A band-filling lower bound for the Kondo lattice model on the simple cubic lattice at n = 1

Spin-½ electrons move on an infinite three-dimensional lattice. Each site i also has a localized spin ½, labelled i′. The bond vectors, in the lattice basis, are (1,0,0), (0,1,0), (0,0,1). Each site has six bonds.

  H = −Σ_bonds t T_ij + Σ_sites J_K S_i·S_i′,

with T_ij = Σ_σ (c†_iσ c_jσ + h.c.), n_i = n_i↑ + n_i↓ and S_i the spin at i. Here t = 1 and J_K = 1.5. There is n = 1 electron per site, and e is the ground-state energy per site. How well does Pauli's principle for composite fermions bound e?

Bounds are rounded outwards (lower ones down, upper ones up). Gaps and percentages come from the printed numbers.

All sites are equivalent, so a ground state averaged over lattice symmetries and spin rotations has ⟨n_iσ⟩ = 1/2. Let F_i = (S_i′·σ)c_i, with σ the Pauli matrices, and y = S_i·S_i′. Summed over spin, c†F = 2y and F†F = (3/4)n_i − 2y. The mean anticommutators are 1 for c and 3/4 − 2⟨y⟩ for F, with no cross term, and ⟨y⟩ ≥ −3/4 makes the latter at most 9/4. For any μ and λ, H − (μ − 3λ/4)N is a quadratic form in (c, F), and each level ε of the hopping matrix gives it the block [[ε − μ, 0.375 + λ/2], [0.375 + λ/2, λ]]. Since 0 ≤ A†A ≤ {A, A†} for any sum A of these operators, the matching block of occupations lies between 0 and diag(1, 9/4). Its least energy f is the sum of the negative eigenvalues of that diagonal matrix times the form's block. They solve E² − τE + D = 0, with τ the product's trace and D its determinant. With both spins,
  e ≥ μ − 0.75λ + 2 avg f(ε),
where avg is the mean over the levels.

The band is ε = −2 cos k₁ − 2 cos k₂ − 2 cos k₃. Let w sum the products of t over the walks of j steps from the origin to each site. By j:
    1: 1 on (−1,0,0), (0,−1,0), (0,0,−1), (0,0,1), (0,1,0), (1,0,0). Σw² = 6.
    2: 6 on (0,0,0); 2 on (−1,−1,0), (−1,0,−1), (−1,0,1), (−1,1,0), (0,−1,−1), (0,−1,1), (0,1,−1), (0,1,1), (1,−1,0), (1,0,−1), (1,0,1), (1,1,0); 1 on (−2,0,0), (0,−2,0), (0,0,−2), (0,0,2), (0,2,0), (2,0,0). Σw² = 90.
    3: 15 on 6 sites; 6 on 8 sites; 3 on 24 sites; 1 on 6 sites. Σw² = 1860.
    4: 90 on (0,0,0); 48 on 12 sites; 28 on 6 sites; 12 on 24 sites; 6 on 12 sites; 4 on 24 sites; 1 on 6 sites. Σw² = 44730.
    5: 310 on 6 sites; 180 on 8 sites; 110 on 24 sites; 45 on 6 sites; 30 on 24 sites; 20 on 24 sites; 10 on 24 sites; 5 on 24 sites; 1 on 6 sites. Σw² = 1172556.
    6: 1860 on (0,0,0); 1200 on 12 sites; 795 on 6 sites; 480 on 24 sites; 300 on 12 sites; 210 on 24 sites; 90 on 8 sites; 66 on 6 sites; 60 on 48 sites; 30 on 24 sites; 20 on 12 sites; 15 on 24 sites; 6 on 24 sites; 1 on 6 sites. Σw² = 32496156.
The moment M_j = avg ε^j is (−1)^j w at the start, and M_2j = Σw². So M_2 = 6, M_4 = 90, M_6 = 1860 and M_8 = 44730, and odd ones vanish.

A site's |t| add up to 6, so x = ε/6 lies in [−1, 1], and any polynomial p(x) ≤ f there gives a bound. It suffices that p ≤ 0, p ≤ τ and p² − τp + D ≥ 0, which exact root isolation confirms. The mean of x^j is M_j/6^j, shown rounded where it is long.
  μ = −0.1, λ = 0.1: τ = ε + 0.325, D = 0.225ε − 2457/6400, p = −3.445x² + 3.059x − 0.68, and −0.175 + 2(−0.68 − 3.445 × 1/6) gives e ≥ −2.6834.
  μ = −0.1, λ = 0.1: τ = ε + 0.325, D = 0.225ε − 2457/6400, p = 2.062x⁴ − 0.133x³ − 4.469x² + 3.116x − 0.577, and −0.175 + 2(−0.577 − 4.469 × 1/6 + 2.062 × 5/72) gives e ≥ −2.5323.
  μ = −0.1, λ = 0.1: τ = ε + 0.325, D = 0.225ε − 2457/6400, p = −4.048x⁶ + 1.063x⁵ + 6.74x⁴ − 1.076x³ − 5.623x² + 3.248x − 0.502, and −0.175 + 2(−0.502 − 5.623 × 1/6 + 6.74 × 5/72 − 4.048 × 0.039866) gives e ≥ −2.4400.
For the last, with each entry rounded from its exact value:
ε | τ | D | roots | f | p
−6 | −5.675 | −1.734 | −5.966, 0.291 | −5.966 | −6.668
−4.5 | −4.175 | −1.396 | −4.486, 0.311 | −4.486 | −4.487
−3 | −2.675 | −1.059 | −3.025, 0.350 | −3.025 | −3.072
−1.5 | −1.175 | −0.721 | −1.620, 0.445 | −1.620 | −1.624
0 | 0.325 | −0.384 | −0.478, 0.803 | −0.478 | −0.502
1.5 | 1.825 | −0.046 | −0.025, 1.850 | −0.025 | −0.032
3 | 3.325 | 0.291 | 0.090, 3.235 | 0 | −0.027
4.5 | 4.825 | 0.629 | 0.134, 4.691 | 0 | −0.018
6 | 6.325 | 0.966 | 0.157, 6.168 | 0 | −0.198

Upper bounds come from trial states. Uncorrelated sites, filled at random so as to minimize just the on-site terms, have energy −1.125. A Fermi sea among frozen local spins (hardly any net spin) gives e ≤ −2.0696. Separate rods holding 1/2 of the bonds, in matrix-product states of bond dimension 50, give e ≤ −1.7297. A gap is the distance from a lower bound to −2.0696, relative to the energy −1.125 + 2.0696 = 0.9446 gained over the uncorrelated sites.

Higher degrees use longer walks:
highest degree allowed | μ | λ | lower bound | gap | seconds
2 | −0.1 | 0.1 | −2.6834 | 65% | 0.1
4 | −0.1 | 0.1 | −2.5323 | 49% | 0.1
6 | −0.1 | 0.1 | −2.4400 | 39% | 0.1
8 | −0.15 | 0.09 | −2.4132 | 36% | 0.1
12 | −0.1 | 0.05 | −2.3978 | 35% | 0.2
16 | −0.11 | 0.06 | −2.3921 | 34% | 0.3
24 | −0.1 | 0.06 | −2.3907 | 34% | 0.6

Bounding the two parts of H separately gives −2.0252 for the free band (at degree 24) and −1.125 for the on-site term, or −3.1502 together, a gap of 114%. The table's last row closes 70% of that. With λ = 0, which leaves out the identity for F†F, degree 24 gives −2.4168 in place of −2.3907.

Anderson's bound instead spreads one cell of H over equivalent terms of an operator h on the sites 000 001 010 011, numbered from 1, and takes its lowest level over all particle numbers. Sites are named by position, so 100 is the site at (1,0,0). The best weights round to
  h = −3(T_12 + T_13 + T_24 + T_34)/4 + 1.5(S_1·S_1′ + S_2·S_2′ + S_3·S_3′ + S_4·S_4′)/4.
With 0, 1, 2, … electrons the lowest levels are about 0.00, −1.66, −3.04, −3.25, −3.426, −3.25, −3.04, −1.66, 0.00. The proved minimum gives e ≥ −3.4262.
Below, J_K varies, and new upper bounds are from mean-field states or uncorrelated sites.
J_K | separate parts | degree 24 | cluster | upper bound
0.375 | −2.3065 | −2.0568 | −3.0967 | −2.0040
0.75 | −2.5877 | −2.1308 | −3.1995 | −2.0224
1.5 | −3.1502 | −2.3907 | −3.4262 | −2.0696
3 | −4.2752 | −3.1339 | −3.9797 | −2.2500
6 | −6.5252 | −5.0139 | −5.5155 | −4.5000
The cluster never beats the degree-24 bound here.

Result: −2.3907 ≤ e ≤ −2.0696, a gap of 34%. The lower bound comes from band filling at degree 24, by a separate certificate that is not shown.